A lower bound on the ⁴P energy of Ir⁷⁰⁺, starting from three moments of the distance between electrons

In Ir⁷⁰⁺, N = 7 electrons move around a fixed nucleus of charge Z = 77. In atomic units their nonrelativistic Hamiltonian is H = Σ h_i + Σ 1/r_ij, with h = −½∇² − Z/r and the second sum over the 21 pairs. We bound E, the lowest energy with total spin S = 3/2, orbital angular momentum L = 1 and even parity, in the continuum and not just in a basis set. H conserves those and the z components of S and L, so we fix them all. States and levels of H always mean those of this sector. Working is shown rounded, but the final bounds have been verified in interval arithmetic from the exact integrals. Bounds on E are rounded outwards, and the windows between them come from the printed numbers. Some other working uses unrounded values, so its last digits may not match, and a number printed as zero may only be small.

Shells and pairs
The levels of h are −Z²/2n², which is −2964.5 for the K shell (1s) and −741.125 for the L shell (2s and 2p). Call everything orthogonal to them external, or X. There h ≥ −Z²/18 = −329.4. The lowest occupation of the shells is K²L⁵, with a one-electron energy of −(13/8)Z² = −9634.625. Its only ⁴P term comes from the configuration 1s² 2s 2p⁴.

The mean of any function of r₁₂ in a pair state is a combination of the direct and exchange radial integrals F^k and G^k of its k-th Legendre component. For Z = 1 these are:
integral | r₁₂ | 1/r₁₂ | 1/r₁₂²
F⁰(1s,1s) | 35/16 | 5/8 | 2/3
F⁰(1s,2s) | 1007/162 | 17/81 | 0.09007
G⁰(1s,2s) | −896/19683 | 16/729 | 512/10935
F⁰(1s,2p) | 2549/486 | 59/243 | 0.08833
G¹(1s,2p) | −896/2187 | 112/2187 | 256/3645
F⁰(2s,2s) | 2167/256 | 77/512 | 4/105
F⁰(2s,2p) | 2001/256 | 83/512 | 17/420
G¹(2s,2p) | −837/256 | 45/512 | 3/56
F⁰(2p,2p) | 1815/256 | 93/512 | 11/210
F²(2p,2p) | −165/256 | 45/512 | 2/21

They scale as 1/Z, Z and Z². Here are the pair states at Z = 77, with the mean number of pairs that the ⁴P term has in each.
pair | number | integrals | ⟨r₁₂⟩ | ⟨1/r₁₂⟩ | ⟨1/r₁₂²⟩
1s² ¹S | 1 | F⁰ | 0.02841 | 48.12 | 3953
1s2s ¹S | 1/2 | F⁰ + G⁰ | 0.08014 | 17.85 | 811.6
1s2s ³S | 3/2 | F⁰ − G⁰ | 0.08132 | 14.47 | 256.4
1s2p ¹P° | 2 | F⁰ + (1/3)G¹ | 0.06634 | 20.01 | 662.5
1s2p ³P° | 6 | F⁰ − (1/3)G¹ | 0.06989 | 17.38 | 384.9
2s² ¹S | 0 | F⁰ | 0.1099 | 11.58 | 225.9
2s2p ¹P° | 1/2 | F⁰ + (1/3)G¹ | 0.08736 | 14.74 | 345.9
2s2p ³P° | 7/2 | F⁰ − (1/3)G¹ | 0.1157 | 10.23 | 134.1
2p² ¹S | 1/3 | F⁰ + (2/5)F² | 0.08873 | 16.69 | 536.4
2p² ³P | 4 | F⁰ − (1/5)F² | 0.09375 | 12.63 | 197.6
2p² ¹D | 5/3 | F⁰ + (1/25)F² | 0.09174 | 14.26 | 333.2
The pairs 2s² ¹S and 2p² ¹S have the same symmetry. The element between them, −G¹(2s,2p)/√3, is 0.02452 for r₁₂ and −3.907 for 1/r₁₂.

The upper bound
Summed over the pairs, the repulsion is 48.12 + (1/2)·17.85 + (3/2)·14.47 + 2·20.01 + 6·17.38 + (1/2)·14.74 + (7/2)·10.23 + (1/3)·16.69 + 4·12.63 + (5/3)·14.26 = 346.1, so the hydrogenic state has the energy −9288.5. With Z − q in place of Z in its orbitals, it has −(13/8)(Z² − q²) + 4.495(Z − q). That is least at q = 1.38, and gives E ≤ −9291.6. Hydrogenic orbitals with the separate charges 76.6 for 1s, 75.3 for 2s and 74 for 2p, made orthogonal in order of n, give E ≤ −9293.7.

A first lower bound
Bazley's inequality says that 1/r₁₂ ≥ Π(Π r₁₂ Π)⁻¹Π for any projector Π on pair states. For each pair we may choose Π according to where the other electrons are, since that commutes with everything that acts on the pair. Take Π to project on the KK, KL or LL pair states, whichever makes the number of K electrons 2. The resulting Hamiltonian conserves the occupation of the shells. With two K electrons, each pair within the K and L shells keeps a repulsion of 1/⟨r₁₂⟩. The exception is 2s² ¹S with 2p² ¹S, whose 2 × 2 matrix has to be inverted. That gives them 9.694 and 12.01, with −2.678 between them. All other pairs keep nothing.

In K²L⁵ the repulsion kept is 35.20 + (1/2)·12.48 + (3/2)·12.30 + 2·15.07 + 6·14.31 + (1/2)·11.45 + (7/2)·8.646 + (1/3)·12.01 + 4·10.67 + (5/3)·10.90 = 276.7, which gives an energy of −9357.9. In K²L⁴X, the K and L electrons must have spin 1 or 2. Of such terms, 1s² 2s² 2p² with 1s² 2p⁴ ³P keeps the least repulsion, 35.20 + 12.48 + 3·12.30 + 15.07 + 3·14.31 + 9.694 + 11.45 + 3·8.646 + 10.67 = 200.3 in 1s² 2s² 2p², likewise 216.0 in 1s² 2p⁴, and −1.5 between them. The lower eigenvalue of that matrix is 200.2. In the same way, each other occupation that occurs in the sector has a floor under its energy.
occupation | one-electron energy ≥ | lowest term | repulsion kept | floor
K²L⁴X | −9222.9 | 1s² 2s² 2p² with 1s² 2p⁴ ³P | 200.2 | −9022.7
K²L³X² | −8811.2 | 1s² 2s² 2p with 1s² 2p³ ²P° | 141.6 | −8669.5
KL⁶ | −7411.2 | – | 0 | −7411.2
KL⁵X | −6999.5 | – | 0 | −6999.5
KL⁴X² | −6587.8 | – | 0 | −6587.8
L⁶X | −4776.1 | – | 0 | −4776.1
L⁵X² | −4364.4 | – | 0 | −4364.4
Of the remaining occupations that symmetry doesn't rule out, K²L²X³ has the lowest floor, −8305.8.
Every floor is higher, so E ≥ −9358.0.

Spending the spare energy
The other occupations have energy to spare, and we can trade it for more repulsion in the lowest one. Write V = 1/r₁₂, W = Π(Π r₁₂ Π)⁻¹Π and Q = 1 − Π. Bazley's inequality loses Δ = ΠVΠ − W. For any operator Y, expanding (1 − r₁₂Y)†V(1 − r₁₂Y) ≥ 0 gives V ≥ Y + Y† − Y†r₁₂Y. With Y = (1 − τ)W + τVΠ, that is V ≥ ΠVΠ − (1 − τ)²Δ + τ(QVΠ + ΠVQ). The last term takes the pair out of Π, and we remove it by completing a square with any κ > 0:
V ≥ ΠVΠ − (1 − τ)²Δ − τ²σ²/κ − κQ, where σ² = ΠV²Π − (ΠVΠ)².
The best τ is Δκ/(Δκ + σ²), which recovers τΔ. In return, a pair that is outside Π now attracts with strength κ. We use this only where the other electrons' shells are those of K²L⁵ less a pair in Π, with its own κ and τ for KK, KL and LL pairs, and keep Bazley's inequality elsewhere.

For example, 1s2p ³P° has Δ = 17.38 − 1/0.06989 = 3.07 and σ² = 384.9 − 17.38² = 82.8. For small κ a class of pairs recovers about κΔ²/σ². Q can be divided as well. Let a pair with both electrons external pay κ′ in place of κ. If σ′² is the share of σ² that comes from such states, then σ²/κ becomes (σ² − σ′²)/κ + σ′²/κ′. Finding σ′² takes further exact integrals, beyond the three moments. Summed over the pairs:
pairs | Δ | σ² | σ′² | Δ²/σ²
KK | 12.9 | 1637 | 1136 | 0.10
KL | 34.3 | 1338 | 496 | 0.88
LL | 22.2 | 617 | 348 | 0.80

Each other occupation pays for every pair whose removal leaves the same shells as removing a pair from K²L⁵. Its spare energy, the height of its floor above −9357.9, has to cover both that payment and the gain in the bound.
occupation | spare energy | payment
K²L⁴X | 335.2 | 2κ_KL + 4κ_LL
K²L³X² | 688.4 | κ′_LL
KL⁶ | 1947 | 6κ_KK + 15κ_KL
KL⁵X | 2358 | κ_KK + 5κ_KL
KL⁴X² | 2770 | κ′_KL
L⁶X | 4582 | 6κ_KK
L⁵X² | 4994 | κ′_KK

The occupation with the least to spare for each payment is K²L⁴X. A unit of its spare energy buys at first 0.88/2 = 0.44 from KL pairs or 0.80/4 = 0.20 from LL pairs, if κ′ = κ. It pays nothing for KK pairs, so only the other occupations limit κ_KK. We optimize the prices in several forms, to two digits, and note which occupation has the least left over.
form | κ_KK | κ_KL | κ_LL | κ′_KK | κ′_KL | κ′_LL | least left over | gain
all equal | 49 | 49 | 49 | 49 | 49 | 49 | K²L⁴X | 36.8
only KK pairs | 320 | 0 | 0 | 320 | 0 | 0 | KL⁶ | 9.3
only KK and KL pairs | 97 | 89 | 0 | 97 | 89 | 0 | KL⁶ | 29.4
only KK and LL pairs | 320 | 0 | 77 | 320 | 0 | 77 | KL⁶ | 25.6
κ′ = κ in each class | 150 | 66 | 40 | 150 | 66 | 40 | K²L⁴X | 41.6
all free | 140 | 69 | 36 | 4900 | 2700 | 630 | K²L⁴X | 51.5

The proof
KK pairs: σ²/κ is 501/140 + 1136/4900 = 3.81, so take τ = 0.77 ≈ 12.9/(12.9 + 3.81). The loss is 0.23²·12.9 + 0.77²·3.81 = 2.94.
KL pairs: σ²/κ is 842/69 + 496/2700 = 12.4, so take τ = 0.73 ≈ 34.3/(34.3 + 12.4). The loss is 0.27²·34.3 + 0.73²·12.4 = 9.09.
LL pairs: σ²/κ is 269/36 + 348/630 = 8.02, so take τ = 0.73 ≈ 22.2/(22.2 + 8.02). The loss is 0.27²·22.2 + 0.73²·8.02 = 5.89.
So K²L⁵ keeps a repulsion of 346.1 − 17.9 = 328.2, for an energy of −9306.5. After paying, the lowest other floors are −9022.7 − 2·69 − 4·36 = −9304.7 for K²L⁴X, −8669.5 − 630 = −9299.5 for K²L³X² and −6587.8 − 2700 = −9287.8 for KL⁴X².

Result
−9306.5 ≤ E ≤ −9293.7. The window of 12.8 is 3.7% of the hydrogenic state's repulsion, where Bazley's inequality alone left 64.3.